Temple's inequality for an inverse-square-plus-quartic potential on the half-line

A particle on the half-line x > 0, with ψ(0) = 0, has H = −d²/dx² + V with V = x⁴ + 2/x² (ħ²/2m = 1). E₀ is its lowest energy. Enclose E₀ from the mean and variance of H in simple states, with a proved bound on the next level.

Bounds are rounded outwards (lower ones down, upper ones up), and energy variances are rounded up. Gaps and percentages come from the rounded numbers as printed.

Writing ψ = xf(x) makes f a radial function in 3 dimensions, with ∇²f = f″ + 2f′/x and weight x².

Let E₁ be the next level. The isotonic potential V₀ = 4x² + 2/x² has levels eₙ = 2(4n + 5). Since
  V − V₀ + 4 = x⁴ − 4x² + 4 = (x² − 2)² ≥ 0
min–max gives E₁ ≥ 18 − 4 = 14.

If E₁ ≥ ρ, then (H − E₀)(H − ρ) ≥ 0, so a state of mean energy η < ρ and variance σ² gives Temple's bounds η − σ²/(ρ − η) ≤ E₀ ≤ η. Take ρ = 14.

For f = φ = x e^(−x²), (H − 10)f = (x⁴ − 4x²)φ. Averaging over the normalized φ², ⟨xⁿ⁺²⟩/⟨xⁿ⟩ = (n + 5)/4, so ⟨x²⟩ = 5/4, ⟨x⁴⟩ = 35/16, ⟨x⁶⟩ = 315/64 and ⟨x⁸⟩ = 3465/256. Then
  (f, (H − 10)f) = ⟨x⁴ − 4x²⟩ = 35/16 − 5 = −45/16
  ‖(H − 10)f‖² = ⟨x⁸ − 8x⁶ + 16x⁴⟩ = 3465/256 − 315/8 + 35 = 2345/256
so η = 10 − 45/16 = 115/16 and σ² = 2345/256 − (45/16)² = 5/4. Thus E₀ ≥ 115/16 − (5/4)/(14 − 115/16) = 12215/1744 > 7.0040.

For f = (1 + 2x²/3)φ with φ = x e^(−5x²/4), (H − 7)f = (2x⁶/3 − 19x⁴/6 + 49x²/12 − 7/6)φ. Averaging over the normalized φ², ⟨xⁿ⁺²⟩/⟨xⁿ⟩ = (n + 5)/5, so ⟨x²⟩ = 1, ⟨x⁴⟩ = 7/5, ⟨x⁶⟩ = 63/25, ⟨x⁸⟩ = 693/125, ⟨x¹⁰⟩ = 9009/625 and ⟨x¹²⟩ = 27027/625. Then
  ‖f‖² = ⟨4x⁴/9 + 4x²/3 + 1⟩ = 28/45 + 4/3 + 1 = 133/45
  (f, (H − 7)f) = ⟨4x⁸/9 − 13x⁶/9 − 4x⁴/9 + 119x²/36 − 7/6⟩ = 308/125 − 91/25 − 28/45 + 119/36 − 7/6 = 511/1500
  ‖(H − 7)f‖² = ⟨4x¹²/9 − 38x¹⁰/9 + 557x⁸/36 − 329x⁶/12 + 385x⁴/16 − 343x²/36 + 49/36⟩ = 12012/625 − 38038/625 + 42889/500 − 6909/100 + 539/16 − 343/36 + 49/36 = 17017/30000
so η = 7 + (511/1500)/(133/45) = 13519/1900 and σ² = (17017/30000)/(133/45) − (219/1900)² < 0.179. Thus E₀ ≥ 13519/1900 − 0.179/(14 − 13519/1900) > 7.0892.

So 7.0892 ≤ E₀ ≤ 7.1153, a gap of 0.64% of the zero-point energy (4.11). Numerically (uncertified) E₀ ≈ 7.10844. On the same scale the lower bounds 7.0040 and 7.0892 miss it by 2.5% and 0.47%, and the upper bounds 7.1875 and 7.1153 by 1.9% and 0.17%. Weinstein's η − σ, which is first order in σ, gives only E₀ ≥ 6.6921 for the last state.